Gap of a valence-bond solid of spins 3 and 2

An infinite chain repeats the sites A, B, C, of spins 3, 2, 3. H = Σhᵢ has P(4) + 3P(5) on AB, P(4) + 3P(5) on BC and P(3) + 3P(4) + 9P(5) + 27P(6) on CA, where P(J) projects two neighbours on total spin J. Bound the bulk gap Δ.

All bounds are rounded outwards (lower ones down, upper ones up). The percentage width comes from the printed bounds, as does the percentage after “at least”, which is rounded down.

The ground state Ω has n = 2, 2, 4 spin-½ singlets on AB, BC, CA, which caps J at 3, 3, 2, and is unique by the AKLT argument. With x = Sᵢ·Sᵢ₊₁:
AB, BC: J = 1, 2, 3, 4, 5 has x = −8, −6, −3, 1, 6, so h = −(x + 8)(x + 6)(x + 3)(x − 11)/2520
CA: J = 0, 1, 2, 3, 4, 5, 6 has x = −12, −11, −9, −6, −2, 3, 9, so h = −(x + 12)(x + 11)(x + 9)(32x³ − 401x² + 1068x − 13824)/3742200

Upper bounds. The single mode ΣuᵢSᵢᶻΩ is orthogonal to Ω. Sᵢᶻ raises a bond's total spin J by at most 1, so the bond costs K|uᵢ − uᵢ₊₁|², with K the product of the top J's probability, the mean squared matrix element and the first penalty. Correlations are ⟨SᵢᶻSⱼᶻ⟩ = (Sᵢ+1)(Sⱼ+1)/3 times −n/(n+2) for each bond between.
bond | J: probability | squared element | K | −n/(n+2)
AB | 1: 9/25, 2: 2/5, 3: 6/25 | 3 → 4: 25/28 | 3/14 | −1/2
BC | 1: 9/25, 2: 2/5, 3: 6/25 | 3 → 4: 25/28 | 3/14 | −1/2
CA | 0: 5/21, 1: 10/21, 2: 2/7 | 2 → 3: 2 | 4/7 | −2/3
For uᵢ = (−1)ⁱ a cell has energy 4 and squared norm 216/5, so Δ ≤ 5/54. Multiplying uᵢ by 1, 2, 1 on A, B, C changes these to 43/7 and 344/5, so Δ ≤ 5/56. Optimizing a plane wave that alters Ω's matrix-product tensors on 1, 2 sites (28, 150 parameters, 0.09 s) gives Δ ≤ 5/56, 0.0644 at a phase per cell of π. On 1 site, waves with Sᶻ = 0, 1, 2 give 5/56, 5/56, 0.277.

On three sites the penalized spins of the two bonds overlap by 6j symbols. The lowest sectors of h₁ + h₂ with several states in which both bonds can be penalized:
sites | total spin | bond spins | overlaps | least nonzero level
ABC | 2 | 4,5 × 4,5 | [[41/140,√11/70], [√11/70,1/210]] | (1960E² − 7238E + 4125)(1960E² − 8442E + 7625) = 0, E = 0.7042
ABC | 3 | 4,5 × 4,5 | [[1/2,1/7], [1/7,1/42]] | (196E² − 672E + 275)(196E² − 896E + 891) = 0, E = (24 − √301)/14
ABC | 4 | 4,5 × 4,5 | [[9/14,√39/21], [√39/21,1/14]] | (196E² − 616E + 143)(196E² − 952E + 983) = 0, E = (22 − √341)/14
ABC | 5 | 4,5 × 4,5 | [[17/28,1/2], [1/2,1/6]] | (56E² − 162E + 13)(56E² − 286E + 273) = 0, E = (81 − √5833)/56
BCA | 1 | 4 × 3 | [[1/√14]] | 14E² − 28E + 13 = 0, E = (14 − √14)/14
BCA | 2 | 4,5 × 3,4 | [[2√105/35,√55/35], [√1155/210,√5/70]] | 6860E⁴ − 54880E³ + 147042E² − 144550E + 36135 = 0, E = 0.3723
BCA | 3 | 4,5 × 3,4,5 | [[√77/14,1/2,1/7], [√77/21,1/7,1/42]] | 0.1017
BCA | 4 | 4,5 × 3,4,5,6 | [[√1155/210,69√55/770,4√105/105,√(13/2310)], [√5005/105,3√2145/385,√455/210,1/√6930]] | 0.7091
CAB has the same least levels as BCA.
Over all sectors, listed or not, the nonzero levels are at least 0.0826 on ABC; 0.1017 on BCA and CAB. As H² ≥ Σ(hᵢ + hᵢ₊₁)² − Σhᵢ², and h² is at most its largest weight times h, H² ≥ γH holds with γ, set by CA, equal to 0.1017 + 0.1017 − 27, which is not positive.

Lower bounds. Let εₘ be the least nonzero level of m consecutive terms with open ends. Terms more than 1 apart commute, so their products are ≥ 0, and ‖h‖ ≤ 27. Squaring the block and adding its translates, as Knabe did, then gives Δ ≥ (mεₘ − 27)/(m − 1), which no length below makes positive. More flexibly, a semidefinite program makes Σᵢⱼhᵢhⱼ/(m − |i − j|) − γΣhᵢ/m + Y⊗1 − 1⊗Y ≥ 0 on the block, where Y acts on the excited states of m − 1 terms, within each total spin. Over all translates Y cancels and only distant products are missing, so H² ≥ γH and Δ ≥ γ.
m | largest matrix | εₘ ≥ | its total spin and sites | unknowns in Y | γ | seconds
2 | 5 | 0.0826 | 5, ABC | 8 | fails (≈ −1.1) | 0.08
3 | 27 | 0.0839 | 2, ABCA | 179 | fails (≈ −0.091) | 0.5
4 | 150 | 0.0777 | 4, ABCAB | 4742 | 0.0527 | 31

What mattered at m = 4. Each version of that inequality is limited by a worst block state (uncertified), whose products at distance 0, 1, … add up to about the best γ, in units of its energy. With Y = 0 it has 18, 32, 32, 18% of its energy on successive terms, whereas Y forces equal shares, on average over where the block starts.
version | % of its energy in the leading parts of h | products by distance | γ
Y = 0 | CA(3): 31, AB(4): 30, BC(4): 30, CA(4): 4, the rest: 5 | 1.179, −1.567, 0.184, 0.002 | none
no products beyond distance 1 | AB(4): 29, BC(4): 29, CA(3): 27, CA(4): 6, the rest: 9 | 1.319, −1.671 | none
full | CA(3): 32.3, AB(4): 30.5, BC(4): 30.5, CA(4): 2.9, the rest: 3.8 | 1.1382, −1.2894, 0.2009, 0.0030 | 0.0527

So 0.0527 ≤ Δ ≤ 0.0644, a width of 18% of the upper bound. The bound from the best explicit u above is too high by at least 38%.